A correlation in the Ising antiferromagnet on the trellis lattice

The infinite trellis lattice has sites A and B in each cell (x,y). The bonds are A–A(1,0), A–B, A–B(−1,0), A–B(0,−1), B–B(1,0) and their translates, where a bare letter means cell 0. Each site has a spin + or −, and δᵢⱼ is 1 for equal spins and 0 otherwise. The Boltzmann weight has a factor (3/4)^δᵢⱼ for each bond. Up to a shift of the energy's zero, that is H = −ΣJσᵢσⱼ with βJ = −0.144. Bound ⟨δᵢⱼ⟩ on sites A and B(0,−1), averaged over the lattice's symmetries, in any periodic Gibbs state.

Bounds are rounded outwards (lower ones down, upper ones up), and the gaps between them come from the printed numbers.

Averaging over lattice symmetries and reversing all spins keeps a state Gibbs. In a Gibbs state any finite set of free sites has Boltzmann probabilities given its boundary (the Dobrushin–Lanford–Ruelle equations), but the boundary's distribution is unknown. So any quantity's average lies between its least and greatest conditional mean, and terms that average to zero by symmetry may be added to it first. The tables give these conditional means, with one boundary state for each distinct row of means, and in each ⟨X⟩ is the wanted average.

Let site 0 = A be free, with the boundary 1 = A(1,0), 2 = A(−1,0), 3 = B, 4 = B(−1,0), 5 = B(0,−1). Take X = δ₀₅, Y = (δ₀₃ + δ₀₄)/2 and V = (δ₁₃ + δ₂₄)/2. By symmetry ⟨Y⟩ = ⟨V⟩.
boundary | odds +:− | X | Y | V | X − (2/9)(Y − V) | X + (1/4)(Y − V)
+++++ | 243:1024 | 0.1918 | 0.1918 | 1 | 0.371 | −0.010
++++− | 27:64 | 64/91 | 27/91 | 1 | 0.860 | 0.527
+++−+ | 27:64 | 27/91 | 1/2 | 1/2 | 27/91 | 0.297
+++−− | 3:4 | 4/7 | 1/2 | 1/2 | 0.571 | 4/7
++−−+ | 3:4 | 3/7 | 4/7 | 0 | 0.302 | 4/7
++−−− | 4:3 | 3/7 | 3/7 | 0 | 0.333 | 0.536
+−+++ | 27:64 | 27/91 | 27/91 | 1/2 | 0.342 | 0.246
+−++− | 3:4 | 4/7 | 3/7 | 1/2 | 0.587 | 0.554
+−+−+ | 3:4 | 3/7 | 1/2 | 1 | 0.540 | 0.304
+−−++ | 3:4 | 3/7 | 1/2 | 0 | 0.317 | 0.554
X − (2/9)(Y − V) is least at +++−+, so ⟨X⟩ ≥ 27/91. X + (1/4)(Y − V) is greatest at +++−− and ++−−+, so ⟨X⟩ ≤ 4/7.

Let sites 0 = B(0,−1) and 1 = A be free, with the boundary 2 = A(0,−1), 3 = A(1,−1), 4 = B(1,−1), 5 = B(−1,−1), 6 = A(1,0), 7 = A(−1,0), 8 = B, 9 = B(−1,0). Take X = δ₀₁, Y = (δ₀₂ + δ₀₃ + δ₁₈ + δ₁₉)/4 and V = (δ₂₅ + δ₃₄ + δ₆₈ + δ₇₉)/4. By symmetry ⟨Y⟩ = ⟨V⟩.
boundary | odds ++:+−:−+:−− | X | Y | V | X − (1/10)(Y − V) | X + (1/9)(Y − V)
++++++++ | 6561:27648:27648:65536 | 0.56594 | 0.26853 | 1 | 0.639 | 0.4847
+++++++− | 729:1728:3072:4096 | 193/385 | 0.3776 | 3/4 | 0.539 | 0.460
++++++−− | 243:324:1024:768 | 3/7 | 237/674 | 1/2 | 0.443 | 0.412
+++++−++ | 729:1728:3072:4096 | 193/385 | 0.325 | 3/4 | 0.544 | 0.454
+++++−+− | 243:324:1024:768 | 3/7 | 0.370 | 1 | 0.492 | 0.359
+++++−−+ | 243:324:1024:768 | 3/7 | 0.370 | 1/2 | 0.442 | 0.414
+++++−−− | 972:729:4096:1728 | 108/301 | 0.276 | 3/4 | 0.406 | 0.306
++++−−++ | 243:324:1024:768 | 3/7 | 131/337 | 1/2 | 0.440 | 0.416
++++−−+− | 972:729:4096:1728 | 108/301 | 0.363 | 3/4 | 0.398 | 0.316
++++−−−− | 15552:6561:65536:15552 | 0.301 | 0.214 | 1 | 0.380 | 0.214
+++−+++− | 81:192:192:256 | 337/721 | 181/412 | 1/2 | 0.473 | 0.461
+++−++−− | 27:36:64:48 | 3/7 | 21/50 | 1/4 | 0.412 | 0.447
+++−+−++ | 81:192:192:256 | 337/721 | 39/103 | 1/2 | 0.480 | 0.454
+++−+−+− | 27:36:64:48 | 3/7 | 43/100 | 3/4 | 0.461 | 0.393
+++−+−−+ | 27:36:64:48 | 3/7 | 43/100 | 1/4 | 0.411 | 0.449
+++−+−−− | 108:81:256:108 | 216/553 | 27/79 | 1/2 | 0.406 | 0.373
+++−−−++ | 27:36:64:48 | 3/7 | 11/25 | 1/4 | 0.410 | 0.450
+++−−−+− | 108:81:256:108 | 216/553 | 133/316 | 1/2 | 0.399 | 0.382
++−−+++− | 27:64:36:48 | 3/7 | 51/100 | 1/4 | 0.403 | 0.457
++−−++−− | 3:4:4:3 | 3/7 | 1/2 | 0 | 53/140 | 0.484
++−−+−+− | 3:4:4:3 | 3/7 | 1/2 | 1/2 | 0.429 | 0.429
++−−−−+− | 48:36:64:27 | 3/7 | 49/100 | 1/4 | 0.405 | 0.455
+−+++++− | 81:192:192:256 | 337/721 | 1/2 | 1/2 | 0.467 | 0.467
+−+++−+− | 27:36:64:48 | 3/7 | 1/2 | 3/4 | 0.454 | 0.401
+−+++−−+ | 27:36:64:48 | 3/7 | 1/2 | 1/4 | 0.404 | 0.456
+−++−−+− | 108:81:256:108 | 216/553 | 1/2 | 1/2 | 0.391 | 0.391
+−−++−+− | 3:4:4:3 | 3/7 | 1/2 | 1 | 0.479 | 0.373
X − (1/10)(Y − V) is least at ++−−++−−, so ⟨X⟩ ≥ 53/140. X + (1/9)(Y − V) is greatest at ++++++++, so ⟨X⟩ ≤ 0.4847.

Using every such identity gives a linear program for the boundary states' probabilities. Each row below adds one set of free sites, which replaces any that it contains. Gaps are relative to |⟨δᵢⱼ⟩ − 1/2|, the distance from random states, which is 0.0737 at the last row's midpoint.
region added | unknowns | ⟨δᵢⱼ⟩ ≥ | ⟨δᵢⱼ⟩ ≤ | gap | time
each single site | 10 | 0.307 | 0.565 | 350% | 0.02 s
B(−1,0), A | 20 | 0.307 | 0.555 | 336% | 0.02 s
A, A(1,0) | 56 | 0.396 | 0.457 | 83% | 0.05 s
B(0,−1), A | 100 | 0.396 | 0.457 | 83% | 0.07 s
A, B, A(1,0) | 80 | 0.396 | 0.457 | 83% | 0.05 s
B(−1,0), A, A(1,0) | 208 | 0.409 | 0.442 | 45% | 0.4 s
B(−1,0), A, B, A(1,0) | 116 | 0.409 | 0.442 | 45% | 0.04 s
A, B, A(1,0), B(1,0), A(2,0) | 180 | 0.416 | 0.437 | 28% | 0.1 s
B(0,−1), A(1,−1), B(1,−1), A, B, A(1,0) | 288 | 0.420 | 0.432 | 16% | 0.3 s
B(−1,0), A, B, A(1,0), B(1,0), A(0,1), A(1,1) | 1,176 | 0.4248 | 0.4278 | 4.1% | 13 s

In row 8, the range is [0.301, 0.566] from one region and its own symmetries alone, the same with identities between single sites and [0.415, 0.438] with those between pairs. The largest shifts, in total variation, that each neighbour alone can cause in a site's distribution sum to as much as 5×1/7 ≈ 0.714, so Dobrushin's criterion proves the Gibbs state unique. With the weight (3/4)^(δᵢⱼ) changed to w^(δᵢⱼ), row 8 gives [0.195, 0.343] at w = 2/5, [0.336, 0.398] at w = 3/5, [0.450, 0.459] at w = 5/6 and [0.475, 0.478] at w = 10/11.